Weighted clusters for a compass-type model on a six-coordinated tetragonal net, K = (0.3, 1)

Spins 1/2 with Pauli matrices σ = (X, Y, Z) sit on an infinite six-coordinated tetragonal net. Its 3D cell has four sites (A1 to A4), and A2(0,−1,−1) is A2 shifted by (0,−1,−1) cells. Each cell's twelve bonds form two symmetry classes:
class 1, K₁ = 0.3: x-bonds A1–A2(0,−1,−1), A1–A3, A2–A4, A3–A4(0,−1,0); y-bonds A1–A2, A1–A3(−1,0,0), A2–A4(−1,0,1), A3–A4 (making a connected net)
class 2, K₂ = 1: z-bonds A1–A1(0,0,1), A2–A2(0,0,1), A3–A3(0,0,1), A4–A4(0,0,1) (making chains)
H = Σ K σᵞᵢσᵞⱼ counts each bond once. Here γ is the bond's own axis. Bound the ground-state energy per site, e.

Bounds are rounded outwards (lower ones down, upper ones up). Gaps and percentages come from the printed numbers.

Let k₁, k₂ be the means of ⟨σᵞσᵞ⟩ over each class. Then e = 0.6 k₁ + k₂. A symmetry that permutes the bonds' axes permutes X, Y and Z with them, by a rotation that includes time reversal if the permutation is odd. A site's half of its bonds splits by axis into anticommuting sums, with norms (0.3, 0.3, 1) at A1. Their squares add, so e ≥ −√(0.3² + 0.3² + 1²) ≥ −1.0863.

Any state bounds e from above. These repeat a unit along the given cell vectors, perhaps with commuting or disjoint gates on top, so that interval arithmetic can evaluate them on the infinite lattice.
optimized unit | repeated by | e ≤
eight unentangled spins | (1,0,0) (0,1,0) (0,0,2) | −1 + 10⁻⁶
eight spins with 24 commuting gates exp(−iθSᶻSᶻ), one a bond, in local axes | (1,0,0) (0,1,0) (0,0,2) | −1.0223
one 16-site cluster | (1,1,−1) (1,0,1) (0,1,2) | −1.0106
one 16-site cluster joined by four 4-site gates | (1,1,−1) (1,0,1) (0,1,2) | −1.0106

For Anderson's cluster bound, spread one cell's total couplings, 2.4 for k₁ and 4 for k₂, over the matching terms in a cluster, to make an operator W. Averaged over its symmetry copies, ⟨W⟩ = 4e in the ground state, so e ≥ λ/4 for its lowest eigenvalue λ. The weights can be tuned, and other terms added with weights that cancel over equivalent places, since neither changes that average. These are six of 48 clusters tried with tuned weights, each the best trade-off of bound and simplicity in its size range, except III, picked as a weaker contrast:
I, A1 with four of its six neighbours: A1, A1(0,0,−1), A1(0,0,1), A2(0,−1,−1), A2
II, A1 with five of its six neighbours and one further site: A1, A1(0,0,−1), A1(0,0,1), A2(0,−1,−1), A3, A2, A2(0,−1,0)
III, a square with four of its 16 neighbours: A1, A2, A2(0,0,1), A1(0,0,1), A3, A4(0,0,1), A4, A3(0,0,1)
IV, A1 with its six neighbours and two further sites: A1, A1(0,0,−1), A1(0,0,1), A2(0,−1,−1), A3, A2, A3(−1,0,0), A2(0,−1,0), A2(0,0,−1)
V, A1 with its six neighbours and four further sites: A1, A1(0,0,1), A1(0,0,−1), A2, A3, A3(−1,0,0), A2(0,−1,−1), A2(0,−1,0), A2(0,0,−1), A3(0,0,−1), A3(−1,0,1)
VI, A1 with its six neighbours and six further sites: A1, A1(0,0,1), A1(0,0,−1), A2, A3, A3(−1,0,0), A2(0,−1,−1), A2(0,−1,0), A2(0,0,−1), A3(0,0,−1), A3(−1,0,1), A4(0,0,−1), A4(−1,−1,1)

The table has certified lower bounds on e, with the number of free weights in brackets. The gap is from a row's best bound to the best trial state's energy, relative to that energy's magnitude, 1.0223.
cluster | sites | bonds by class | equal weights | tuned weights | added pair terms | added four-site terms | gap | seconds
I | 5 | 2+2 | −1.0863 | none free | −1.0863 (1) | none free | 6.3% | <0.1
II | 7 | 4+3 | −1.0635 | −1.0551 (5) | −1.0519 (38) | not run | 2.9% | 0.4
III | 8 | 8+4 | −1.0863 | none free | −1.0863 (2) | −1.0863 (3) | 6.3% | 0.7
IV | 9 | 6+4 | −1.0562 | −1.0439 (3) | −1.0399 (27) | not run | 1.7% | 0.9
V | 11 | 8+6 | −1.0603 | −1.0354 (2) | −1.0336 (16) | not run | 1.1% | 2
VI | 13 | 12+6 | −1.0557 | −1.0347 (3) | −1.0331 (26) | not run | 1.1% | 68
On VI, tuned weights close 63% of the gap from −1.0557 and added pair terms 4.8%. The 7 sites of II beat the 8 of III by 0.0344.

Number the sites of V from 1 to 11. Each row's terms share its weight evenly.
for | terms | equal weight | mean in a ground state of that W | tuned weight
k₁ | 1–4, 1–5, 1–6, 1–7 | 1.2 | −0.181 | 1.5
k₁ | 2–8, 2–11, 3–9, 3–10 | 1.2 | −0.249 | 0.9
k₂ | 1–2, 1–3 | 4/3 | −0.881 | 3.6
k₂ | 4–9, 5–10, 6–11, 7–8 | 8/3 | −0.957 | 0.4
Equal weights let k₂ be −0.957 on 4–9 but −0.881 on the equivalent 1–2. Tuning gives these two terms the weights 0.10 and 1.8, and both means become −0.957 in a mixture of the tuned W's lowest states. With these rounded weights, interval Cholesky factorization proves W ≥ −4.1419, so e ≥ −1.0355. The table's −1.0354 comes from a separate certificate, with the weights tuned to seven decimals.

The best lower bound is the table's entry for VI with added pair terms, whose certificate isn't printed. So −1.0331 ≤ e ≤ −1.0223, which is 0.0223 to 0.0331 below the unentangled state's −1. Diagonalizing 16 sites with periods (1,1,−1) (1,0,1) (0,1,2) gives an uncertified −1.0229.
uncertified mean | optimum of cluster VI | best trial state | difference × coefficient in e
k₁ | −0.1177 | −0.0737 | 0.0264
k₂ | −0.9624 | −0.9781 | −0.0157
The last column adds up to 0.0107, which differs from cluster VI's gap of 0.0108 owing to rounding.

Retuning cluster V, without added terms, at other values of K₁ gives these bounds, beside its uncertified means:
K₁ | e ≥ | k₁ | k₂
−0.3 | −1.0354 | 0.13 | −0.96
−0.1 | −1.0035 | 0.04 | −1.00
0.1 | −1.0035 | −0.04 | −1.00
0.5 | −1.1178 | −0.29 | −0.83
0.7 | −1.2706 | −0.46 | −0.62
1.1 | −1.7163 | −0.62 | −0.36
Used as a trial state at another K₁, the original ground state has energy e + (2k₁)(K₁ − 0.3), which can't be below that row's bound. Since e ≤ −1.0223, K₁ = 0.5 gives k₁ ≥ (−1.1178 + 1.0223)/0.4 ≥ −0.239 and K₁ = 0.1 gives k₁ ≤ (−1.0035 + 1.0223)/(−0.4) ≤ −0.047.